Rotational levels of ²⁴Mg⁷⁵As up to J = 80

For the ⁴Σ⁻ state of ²⁴Mg⁷⁵As, with electron spin ignored, let ρ = r/(2.652 Å) > 0 be the scaled bond length and z = 1 − 1/ρ. At rotational quantum number J, in cm⁻¹,

H_J = 0.1319(−d²/dρ² + J(J + 1)/ρ²) + V, V = 111500z² − 239000z³ − 358000z⁴ − 15000z⁵ + 5700000z⁶.

The constant B = 0.1319 belongs to the reduced mass 18.169 u. V was fitted to CCSD(T)/def2-TZVPP energies from 2.37 to 3.22 Å (rms error 0.3 cm⁻¹ about its unrounded minimum) and made to keep a single well outside that range; the rounded numbers define H_J.

Bound the lowest eigenvalue E(J) for J ≤ 80, and the rotational constant B₀ = 0.1319⟨1/ρ²⟩ of the J = 0 state. All claims are about this model, not about experiment.

Bounds, including the coefficients of linear ones, the range of B₀'s percentage change and any figure marked "at least", are rounded outwards (lower ones down, upper ones up). Gaps and percentages come from the printed numbers.

By Sturm's theorem V ≥ 51140(z − 0.0008)² − 0.07 for all z < 1. The right side is Kratzer's potential, 51140/ρ² − 102198.2/ρ + 51058.14. Its 1/ρ² term joins the centrifugal one, leaving a Coulomb problem at any J. With g = 51140/0.1319 = 387717.968 and n = ½ + √(g + (J + ½)²),

E(J) ≥ 51140·0.9992²·(1 − g/n²) − 0.07.

At J = 0, n = 623.170232 and E ≥ 81.8; at J = 80, n = 628.352067 and E ≥ 919.1. The curve 50900(z − 0.0002)² − 1, also under V and with its own g = 385898.408, gives a lower bound β on the next level when n is raised by 1.

Trial functions ρ^p exp(−bρ) have rational moments. For J = 0 take p = 912.6 and b = 910, so that (1825.2 − k)⟨zᵏ⁺¹⟩ = (5.2 − 2k)⟨zᵏ⟩ + k⟨zᵏ⁻¹⟩ and ⟨z⟩ = 0.00285, ⟨z²⟩ = 0.00055318, ⟨z³⟩ = 3.49×10⁻⁶, ⟨z⁴⟩ = 9.09×10⁻⁷, ⟨z⁵⟩ = 6.27×10⁻⁹ and ⟨z⁶⟩ = 2.48×10⁻⁹. The kinetic energy is 0.1319·910²/1824.2 = 59.876 and ⟨V⟩ = 61.680 − 0.834 − 0.325 − 9×10⁻⁵ + 0.014. The sum ε, rounded up below, is an upper bound, and with the variance σ² Temple's lower bound is ε − σ²/(β − ε).

J | Kratzer's bound | p | b | ε | σ² | β | Temple's bound
0 | 81.8 | 912.6 | 910 | 120.42 | 56.2 | 243.8 | 119.95
20 | 136.9 | 910.1 | 907 | 175.50 | 56.9 | 298.7 | 175.03
40 | 296.4 | 904.4 | 900 | 335.18 | 58.8 | 457.6 | 334.69
60 | 558.1 | 899.6 | 893 | 598.51 | 60.0 | 718.4 | 598.00
80 | 919.1 | 889.7 | 880 | 963.93 | 62.9 | 1078 | 963.37

At J = 80 the gap between the bounds, relative to the rotational energy 843.5, is 5.3% with Kratzer's curve (200 ms) and 0.066% with Temple's (50 ms, given β). Mixing in the powers ρ^(p−2) to ρ^(p+2) gives [963.8297, 963.8311], or 0.00017% (3 ms, given β, p and b), and with ρ^(p−4) to ρ^(p+4) the gap is 7.1×10⁻⁷% (6 ms). Those nine functions give 120.330603 ≤ E(0) ≤ 120.330606, 175.411677 ≤ E(20) ≤ 175.411681, 335.089478 ≤ E(40) ≤ 335.089482, 598.422527 ≤ E(60) ≤ 598.422532 and 963.830939 ≤ E(80) ≤ 963.830945.

H_J is linear in λ = J(J + 1), so E is a minimum of linear functions and concave in λ. It lies above the chord from λ = 0 to 6480, and below the line given by the J = 0 trial function, whose ⟨1/ρ²⟩ is 1820²/(1825.2·1824.2). For all 81 values of J at once,

120.33 + 0.130169λ ≤ E(J) ≤ 120.42 + 0.131222λ.

At J = 40 (λ = 1640) this reads 333.80716 ≤ E ≤ 335.62408. The chord loses 1.3 there, against 39 for Kratzer's curve.

B₀ is the slope at λ = 0, so it lies between the slopes of the chords on either side. The operator is just as well defined for the unphysical λ = ±¼. Thirteen functions give E ≥ 120.297802681 at λ = −¼, E ≤ 120.330605780 at 0 and E ≥ 120.363408849 at ¼, so 0.13121227 ≤ B₀ ≤ 0.13121240. Zero-point motion thus changes the rotational constant of ²⁴Mg⁷⁵As by −0.5215% to −0.5213%. Dunham's first-order estimate, with ω = 2√(0.1319·111500) and a₁ = −239000/111500 − 2, is B + 3B²(1 + a₁)/ω = 0.1312236, too high by at least 1.1×10⁻⁵.

Concavity also makes the rigid rotor E(0) + B₀λ an upper bound. Its certified excess, beside the usual centrifugal estimate (0.1319²/111500)λ², is:

J | excess | estimate
20 | [0.028075, 0.028137] | 0.027524
40 | [0.42924, 0.42947] | 0.41966
60 | [2.14497, 2.14547] | 2.0901
80 | [6.75516, 6.75602] | 6.552

At J = 80 the estimate is too low by at least 0.20.

Gaps and ratios use the printed bounds unless stated. Intermediate decimals and uncertified values are each rounded from full precision.